Li₃Be¹²⁺ as a regular tetrahedron: a lower bound from the local energy, built term by term

An electron moves around these fixed nuclei, with positions (x, y, z) in bohr:
  1: charge 4 at (0.149, 0, 0.105)
  2: charge 3 at (−0.051, 0.2, −0.177)
  3: charge 3 at (−0.051, −0.2, −0.177)
  4: charge 3 at (−0.251, 0, 0.105)
E is the ground-state energy. In atomic units, without the constant repulsion between the nuclei, H = −∇²/2 + V, where V is the sum over the nuclei of −(charge)/(distance from the nucleus). Write Δ for ∇².
A variational calculation with many Gaussians gives E ≈ −33.26 (computed). The task is to prove a lower bound without a basis set.

Terms that are alike share a coefficient, and are written as sums:
  Σ is over all the nuclei
  Σ_A is over nucleus 1
  Σ_B is over nuclei 2, 3 and 4
  Σ_K is over the pairs (1, 2), (1, 3) and (1, 4), 0.40 apart
  Σ_L is over the pairs (2, 3), (2, 4) and (3, 4), 0.40 apart
  Σ_T is over the triples (1, 2, 3), (1, 2, 4) and (1, 3, 4)
Inside a sum, a, b and d are the electron's distances from the first, second and third nucleus. So |∇a| = 1 and Δa = 2/a, and c = ∇a·∇b is the cosine of the angle between the directions to the two nuclei. Also r² = x² + y² + z².

The local energy of φ = exp(−S) is
  W = Hφ/φ = V + ΔS/2 − |∇S|²/2.
For any state ψ, integration by parts gives ⟨ψ|H − W|ψ⟩ = ∫|∇ψ − ψ∇φ/φ|²/2 ≥ 0, so E ≥ inf W (Barta's inequality). Here S must be finite inside the region. It may have cusps, but no kink across a surface, which would add a delta function to W. W is concave in the coefficients of S, so optimizing them is a convex problem with one constraint for each configuration, and only a few constraints are active. Adding a multiple of f to S changes W at the rate Δf/2 − ∇S·∇f. It can raise the best bound by at most its coefficient times the sum of these rates, weighted by the active constraints' Lagrange multipliers. Limits are for ε → 0⁺. Where W diverges, the constraint is that its leading coefficient is not negative, and the rates are those of that coefficient. The rates use the printed coefficients. Multipliers and optimized values are only computed. The multipliers add up to 1, apart from those where W diverges, and negligible ones are left out. “Proved” means that W ≥ the bound was verified for all configurations by interval arithmetic on boxes, with 1/r as a coordinate far away, and with each pole bounded through its coefficient. Proved bounds are rounded down, and the gaps and their percentages come from the bounds and E as printed.

Start with S = α Σ_A(a) + β Σ_B(a), a product of orbitals on all the nuclei. W's poles at the nuclei must not be negative, so α ≥ 4 and β ≥ 3. But far away all the ∇a are parallel, so |∇S|² tends to at least 169, and the best bound is only −169/2. S needs each cusp only near its own nucleus.

Each new term comes from a scan of simple ones, with additive constants sized from the variational calculation. Every candidate in turn is added, with all the coefficients roughly optimized, and one is picked by how close its bound comes to the computed E, with a penalty for a long formula. The other candidates shown are sampled afterwards, favouring those that gain, but leaving out any that beat it or nearly tie. Pairs of the candidates shown are tried too, though some may be skipped. A pair is kept only if it looks clearly better than those tried that include the term picked and have no tiny coefficient. The search also tries dropping a term that it added earlier, or changing any additive constant in it. These tries are reported only when they are adopted.

Round 1. About 130 candidates are tried for a term γf, including these:
  f = Σ_B(a²/(1 + a)), Δf = Σ_B(6/(1 + a) − 6a/(1 + a)² + 2a²/(1 + a)³).
  f = ln(2 Σ_A(exp(−4a)) + Σ_B(exp(−4a))).
  f = Σ_K(ab/(0.3 + a + b)), Δf = Σ_K(2a/(b(0.3 + a + b)) + 2b/(a(0.3 + a + b)) + 2c/(0.3 + a + b) − 2a(2 + c)/(0.3 + a + b)² − 2b(2 + c)/(0.3 + a + b)² + 4ab(1 + c)/(0.3 + a + b)³).
  f = ln(Σ(exp(−5a))), for which, with m for the sum, ∇m = Σ((−5 exp(−5a))∇a), Δm = Σ((25 − 10/a) exp(−5a)) and Δf = Δm/m − |∇m|²/m².
  f = ln(2 Σ_A(exp(−8a)) + Σ_B(exp(−8a))).
With all the coefficients optimized again:
  f | best γ | bound
  Σ_B(a²/(1 + a)) | −7.2 | −50.1
  ln(2 Σ_A(exp(−4a)) + Σ_B(exp(−4a))) | −1.2 | −34.2
  Σ_K(ab/(0.3 + a + b)) | 4.2 | −38.7
  ln(Σ(exp(−5a))) | −0.85 | −35.1
  ln(2 Σ_A(exp(−8a)) + Σ_B(exp(−8a))) | −0.35 | −35.8
Keep ln(2 Σ_A(exp(−4a)) + Σ_B(exp(−4a))), so that S = α Σ_A(a) + β Σ_B(a) + γ ln(2 Σ_A(exp(−4a)) + Σ_B(exp(−4a))).
With γ = −1.15, β = 0.59 and α = 0.62, E ≥ −34.22 is proved, which leaves a gap of 0.96 to the computed E.
At the optimum, the active constraints are:
  (1) (0.1, 0, −0.21), 0.25 from nuclei 2 and 3: multiplier 0.75
  (2) (−0.02, 0.28, −0.21), 0.092 from nucleus 2: multiplier 0.15
  (3) (0.22, 0, 0.16), 0.090 from nucleus 1: multiplier 0.1

Round 2. About 120 candidates are tried for a term δf, including these:
  f = Σ_K((a − b)²), Δf = Σ_K(12 − 4a/b − 4b/a − 4c).
  f = Σ_T(ln(a + b + d)).
  f = Σ_L(ln(a² + b²)), Δf = Σ_L(12/(a² + b²) − 4a²/(a² + b²)² − 4b²/(a² + b²)² − 8abc/(a² + b²)²).
  f = √(0.2 + r²), Δf = 3/√(0.2 + r²) − r²/((0.2 + r²)√(0.2 + r²)).
  f = Σ_K(ln(a + b)), Δf = Σ_K(2/(a(a + b)) + 2/(b(a + b)) − 2(1 + c)/(a + b)²).
One more from the sample is left out, because its weighted sum of rates is unreliable.
With all the coefficients optimized again:
  f | rates at (1), (2), (3) | weighted sum | best δ | bound
  Σ_K((a − b)²) | 3.6, −3.5, −18 | 0.38 | no gain (meaning under about 1% of what is left to gain)
  Σ_T(ln(a + b + d)) | −2.2, −20, −19 | −6.6 | −0.037 | −34.02
  Σ_L(ln(a² + b²)) | 6.4, −45, −55 | −7.5 | −0.0031 | −34.19
  √(0.2 + r²) | 0.78, −1.5, −0.84 | 0.28 | 1.4 | −33.96
  Σ_K(ln(a + b)) | −4.5, −20, −13 | −7.7 | −0.044 | −33.92
Keep Σ_K(ln(a + b)), so that S = α Σ_A(a) + β Σ_B(a) + γ ln(2 Σ_A(exp(−4a)) + Σ_B(exp(−4a))) + δ Σ_K(ln(a + b)).
With δ = −0.044, γ = −1.18, β = 0.67 and α = 0.72, E ≥ −33.94 is proved, which leaves a gap of 0.68.
At the optimum, the active constraints are:
  (1) (0.042, 0.306, −0.185), 0.14 from nucleus 2: multiplier 0.6
  (2) (−0.04, 0, −0.03), 0.23 from nucleus 1: multiplier 0.26
  (3) (−0.08, 0.2, 0.08), 0.26 from nuclei 2 and 4: multiplier 0.14
  (4) (0.149 + ε, 0, 0.105), on nucleus 1: εW → α − 3.07γ + 7.51δ − 4 (to three digits), multiplier 0.4

Round 3. About 120 candidates are tried for a term ηf, including these:
  f = Σ_L(1/(a² + b²)), Δf = Σ_L(−12/(a² + b²)² + 8a²/(a² + b²)³ + 8b²/(a² + b²)³ + 16abc/(a² + b²)³).
  f = ln(Σ(1/(0.1 + a)⁴)), for which, with m for the sum, ∇m = Σ((−4/(0.1 + a)⁵)∇a), Δm = Σ(20/(0.1 + a)⁶ − 8/(a(0.1 + a)⁵)) and Δf = Δm/m − |∇m|²/m².
  f = ln(0.7 Σ_A(exp(−4a)) + Σ_B(exp(−4a))).
  f = Σ_B(ln(0.1 + a)), Δf = Σ_B(2/(a(0.1 + a)) − 1/(0.1 + a)²).
  f = Σ_B(√(0.05 + a²)), Δf = Σ_B(3/√(0.05 + a²) − a²/((0.05 + a²)√(0.05 + a²))).
  f = Σ_K(b/(1 + a)), Δf = Σ_K(2/(b(1 + a)) − 2b/(a(1 + a)²) − 2c/(1 + a)² + 2b/(1 + a)³).
  f = ln(Σ(1/(0.5 + a)²)), for which, with m for the sum, ∇m = Σ((−2/(0.5 + a)³)∇a), Δm = Σ(6/(0.5 + a)⁴ − 4/(a(0.5 + a)³)) and Δf = Δm/m − |∇m|²/m².
With all the coefficients optimized again:
  f | rates at (1), (2), (3), (4) | weighted sum | best η | bound
  Σ_L(1/(a² + b²)) | 220, −660, 90, 0 | −27 | no gain
  ln(Σ(1/(0.1 + a)⁴)) | 18, 37, 39, −40 | 9.9 | 0.0039 | −33.90
  ln(0.7 Σ_A(exp(−4a)) + Σ_B(exp(−4a))) | 3.1, −8.7, 1.5, −2.1 | −1.0 | −0.13 | −33.86
  Σ_B(ln(0.1 + a)) | −17, 25, −3.4, 0 | −4.2 | −0.024 | −33.83
  Σ_B(√(0.05 + a²)) | −4.44, 11.6, 2.02, 0 | 0.63 | 0.25 | −33.78
  Σ_K(b/(1 + a)) | −3.3, 9.8, 0.96, −1.2 | 0.22 | 0.058 | −33.92
  ln(Σ(1/(0.5 + a)²)) | 4.1, −5.6, 1.6, −2.1 | 0.39 | 0.19 | −33.88
Keep Σ_B(√(0.05 + a²)), so that S = α Σ_A(a) + β Σ_B(a) + γ ln(2 Σ_A(exp(−4a)) + Σ_B(exp(−4a))) + δ Σ_K(ln(a + b)) + η Σ_B(√(0.05 + a²)).
With η = 0.24, δ = −0.05, γ = −1.2, β = 0.474 and α = 0.71, E ≥ −33.79 is proved, which leaves a gap of 0.53.
At the optimum, the active constraints are:
  (1) (0.08, 0.307, −0.16), 0.17 from nucleus 2: multiplier 0.61
  (2) (0.03, 0.14, −0.07), 0.15 from nucleus 2: multiplier 0.35
  (3) (−0.04, 0, −0.03), 0.23 from nucleus 1: multiplier 0.03
  (4) (−0.04, 0.214, −0.179), 0.018 from nucleus 2: multiplier 0.01

Round 4. About 100 candidates are tried for a term ζf, including these:
  f = Σ_K(1/(a² + b²)), Δf = Σ_K(−12/(a² + b²)² + 8a²/(a² + b²)³ + 8b²/(a² + b²)³ + 16abc/(a² + b²)³).
  f = Σ_L(ab/(0.3 + a + b)), Δf = Σ_L(2a/(b(0.3 + a + b)) + 2b/(a(0.3 + a + b)) + 2c/(0.3 + a + b) − 2a(2 + c)/(0.3 + a + b)² − 2b(2 + c)/(0.3 + a + b)² + 4ab(1 + c)/(0.3 + a + b)³).
  f = Σ_K(b/(1 + a)).
  f = Σ_K((a − b)²/(a + b)²), Δf = Σ_K(4(a − b)/(a(a + b)²) − 4(a − b)/(b(a + b)²) + 4(1 − c)/(a + b)² − 4(a − b)²/(a(a + b)³) − 4(a − b)²/(b(a + b)³) + 12(1 + c)(a − b)²/(a + b)⁴).
  f = Σ_K(ab/(1 + a + b)), Δf = Σ_K(2a/(b(1 + a + b)) + 2b/(a(1 + a + b)) + 2c/(1 + a + b) − 2a(2 + c)/(1 + a + b)² − 2b(2 + c)/(1 + a + b)² + 4ab(1 + c)/(1 + a + b)³).
  f = Σ_K(ln(0.2 + (a − b)²)), Δf = Σ_K(4(a − b)/(a(0.2 + (a − b)²)) − 4(a − b)/(b(0.2 + (a − b)²)) + 4(1 − c)/(0.2 + (a − b)²) + 8(a − b)²(c − 1)/(0.2 + (a − b)²)²).
With all the coefficients optimized again:
  f | rates at (1), (2), (3), (4) | weighted sum | best ζ | bound
  Σ_K(1/(a² + b²)) | 210, −650, −740, 160 | −120 | −0.00051 | −33.76
  Σ_L(ab/(0.3 + a + b)) | −2.0, 4.4, 3.3, 54 | 0.96 | no gain
  Σ_K(b/(1 + a)) | −3.8, 6.1, 9.8, 33 | 0.44 | 0.079 | −33.74
  Σ_K((a − b)²/(a + b)²) | 6.4, 22, 36, −380 | 8.9 | 0.0013 | −33.77
  Σ_K(ab/(1 + a + b)) | −2.0, 1.8, 2.1, 13 | −0.40 | −0.15 | −33.74
  Σ_K(ln(0.2 + (a − b)²)) | 0.13, 21, 41, −100 | 7.7 | 0.014 | −33.69
Keep Σ_K(ln(0.2 + (a − b)²)), so that S = α Σ_A(a) + β Σ_B(a) + γ ln(2 Σ_A(exp(−4a)) + Σ_B(exp(−4a))) + δ Σ_K(ln(a + b)) + η Σ_B(√(0.05 + a²)) + ζ Σ_K(ln(0.2 + (a − b)²)).
With ζ = 0.015, η = 0.2, δ = −0.054, γ = −1.24, β = 0.46 and α = 0.706, E ≥ −33.71 is proved, which leaves a gap of 0.45.
At the optimum, the active constraints are:
  (1) (0.05, 0.18, −0.1), 0.13 from nucleus 2: multiplier 0.52
  (2) (−0.35, 0, −0.25), 0.37 from nuclei 2, 3 and 4: multiplier 0.21
  (3) (0.08, 0.28, −0.14), 0.16 from nucleus 2: multiplier 0.2
  (4) (0.28, 0, 0.19), 0.16 from nucleus 1: multiplier 0.07
  (5) (0.149 + ε, 0, 0.105), on nucleus 1: εW → α − 3.07γ + 7.51δ − 6.67ζ − 4 (to three digits), multiplier 0.17

Round 5. About 80 candidates are tried for a term κf, including these:
  f = ln(0.2 Σ_A(exp(−4a)) + Σ_B(exp(−4a))).
  f = Σ_B(ln(0.02 + a²)), Δf = Σ_B(6/(0.02 + a²) − 4a²/(0.02 + a²)²).
  f = Σ_K(b/(0.1 + a)), Δf = Σ_K(2/(b(0.1 + a)) − 2b/(a(0.1 + a)²) − 2c/(0.1 + a)² + 2b/(0.1 + a)³).
  f = Σ_K((a − b)³), Δf = Σ_K(−6a²/b + 30a + 6b²/a − 30b − 12ac + 12bc).
With all the coefficients optimized again:
  f | rates at (1), (2), (3), (4), (5) | weighted sum | best κ | bound
  ln(0.2 Σ_A(exp(−4a)) + Σ_B(exp(−4a))) | −11, 11, 0.97, 15, −0.99 | −2.3 | −0.012 | −33.67
  Σ_B(ln(0.02 + a²)) | 38, −42, −18, −54, 0 | 3.6 | 0.0025 | −33.68
  Σ_K(b/(0.1 + a)) | 18, −0.26, 1.8, 14, −120 | −9.8 | no gain
  Σ_K((a − b)³) | 0.70, −0.33, 0.39, 4.3, 1.4 | 0.91 | 0.11 | −33.61
Keep Σ_K((a − b)³), so that S = α Σ_A(a) + β Σ_B(a) + γ ln(2 Σ_A(exp(−4a)) + Σ_B(exp(−4a))) + δ Σ_K(ln(a + b)) + η Σ_B(√(0.05 + a²)) + ζ Σ_K(ln(0.2 + (a − b)²)) + κ Σ_K((a − b)³).
With κ = 0.11, ζ = 0.026, η = 0.2, δ = −0.058, γ = −1.255, β = 0.481 and α = 0.602, E ≥ −33.62 is proved, which leaves a gap of 0.36.

In all, S = 0.602 Σ_A(a) + 0.481 Σ_B(a) − 1.255 ln(2 Σ_A(exp(−4a)) + Σ_B(exp(−4a))) − 0.058 Σ_K(ln(a + b)) + 0.2 Σ_B(√(0.05 + a²)) + 0.026 Σ_K(ln(0.2 + (a − b)²)) + 0.11 Σ_K((a − b)³)
gives E ≥ −33.62. The gap is 1.1% of the binding energy, −E.